Is Seidl's plan optimal for two electrons with a softened Coulomb repulsion?

On a continuous line, the unit cells from x = 0 to 8 have constant densities ρ = A 0.1, B 0.2, C 0.4, D 0.6, E 0.3, F 0.2, G 0.1, H 0.1. Pairs at distance d repel with w = 1/√(d² + 49). V is the least mean repulsion of any plan, a joint distribution of the 2 positions with density ρ.

Bounds on V are rounded outwards (lower ones down, upper ones up), and percentages come from the printed numbers. Numbers after “at least” are rounded down, and those after “within” up, as is the constant κ.

With ∫xρ = 7.3 and ∫x²ρ ≈ 32.47, the mean d² of a pair is at most 2(32.47 − 53.29/2) ≈ 11.7, which would need a fixed centre of mass. As w is falling and convex in d², V ≥ 0.128.

The running totals of ρ are 0.1, 0.3, 0.7, 1.3, 1.6, 1.8, 1.9, 2. Seidl's plan puts particles where they reach t and t + 1, for t uniform in (0, 1), moving linearly through
t | positions | repulsion, at the unrounded positions
0 | 0, 3.5 | 0.128
0.1 | 1, 3.67 | 0.133
0.3 | 2, 4 | 0.137
0.6 | 2.75, 5 | 0.136
0.7 | 3, 5.5 | 0.135
0.8 | 3.17, 6 | 0.132
0.9 | 3.33, 7 | 0.127
1 | 3.5, 8 | 0.120
Integrating over t gives V ≤ 0.13334647. The plan would be optimal if w were convex in d, but w is concave below d ≈ 4.95. The tangent at d = 8.91 stays under w down to 0, and using it on that stretch makes w convex and gives V ≥ 0.12659578. The two differ because neighbours come within 2.00.

A plan on cell centres becomes a continuous one, with the same distances, when all particles slide together across their cells. This one gives V ≤ 0.13130:
probability | cells | d | repulsion, rounded
0.1 | AF | 5 | 0.11625
0.1 | BG | 5 | 0.11625
0.1 | BH | 6 | 0.10847
0.3 | CE | 2 | 0.13736
0.1 | CF | 3 | 0.13131
0.3 | DD | 0 | 0.14286

For a lower bound, take any plan and round each coordinate up or down at random, independently and without bias, to a mesh of spacing h. That adds a variance of h²/6 on average, so if w″ ≤ κ the repulsion rises by at most κh²/6 for each pair. Here w″ peaks at d² = 73.5, and κ = 0.000591 suffices. Whatever the plan, each cell's weight goes equally to its ends, giving node occupations m. So for any potential u on the nodes, the rounded plan costs at least the mesh bound, Σmu + min(repulsion − Σu), minimized over all their configurations. For h = 1, with an optimal u rounded:
x = 0, 1, 2, 3, 4, 5, 6, 7, 8: m = 0.05, 0.15, 0.3, 0.5, 0.45, 0.25, 0.15, 0.1, 0.05; u = 0.00672, 0.0145, 0.02228, 0.02834, 0.0269, 0.02284, 0.01556, 0.00778, 0
Rounded down, Σmu is 0.044292 and the minimum is 0.086177, with particles at 3 and 3.

Finer meshes, with upper bounds from sliding plans across cells of side h (the best of which stands for V in gap/V), give
h | nodes | mesh bound | κh²/6, rounded up | V ≥ | V ≤ | gap/V | time
1 | 9 | 0.13046 | 0.00010 | 0.13036 | 0.13130 | 0.72% | <0.01 s
1/2 | 17 | 0.130848 | 0.000025 | 0.130823 | 0.131051 | 0.17% | <0.01 s
1/4 | 33 | 0.130936 | 0.000007 | 0.130929 | 0.130989 | 0.046% | <0.01 s
1/8 | 65 | 0.1309594 | 0.0000016 | 0.1309578 | 0.1309721 | 0.011% | 0.01 s
1/16 | 129 | 0.1309649 | 0.0000004 | 0.1309645 | 0.1309682 | 0.0028% | 0.03 s
1/32 | 257 | 0.13096634 | 0.00000010 | 0.13096624 | 0.13096715 | 0.00069% | 0.08 s

In the finest mesh plan, particles come as close as 0.031, and the centre of mass has variance 0.13, against 1.1 in Seidl's. A particle's mean distance to its nearest neighbour, by its cell, is (uncertified)
cell | A | B | C | D | E | F | G | H
Seidl's plan | 3.08 | 2.33 | 2.19 | 2.96 | 2.12 | 2.52 | 3.25 | 4.08
mesh plan | 5.41 | 5.42 | 2.19 | 0.50 | 1.88 | 4.04 | 5.41 | 5.89

The best of these bounds are 0.13096624 ≤ V ≤ 0.13096715, so Seidl's plan is too high by at least 1.8%. Changing the range in w = 1/√(d² + s), and taking the better of the mesh h = 1/16 and the bounds from Seidl's plan:
s | V ≥ | V ≤ | Seidl's plan | which is
4 | 0.305754 | 0.305798 | 0.305798 | within 0.015%, but not proved optimal
16 | 0.20489 | 0.20492 | 0.20842 | too high by at least 1.7%
121 | 0.08725 | 0.08726 | 0.08828 | too high by at least 1.1%
441 | 0.047027 | 0.047029 | 0.047225 | too high by at least 0.41%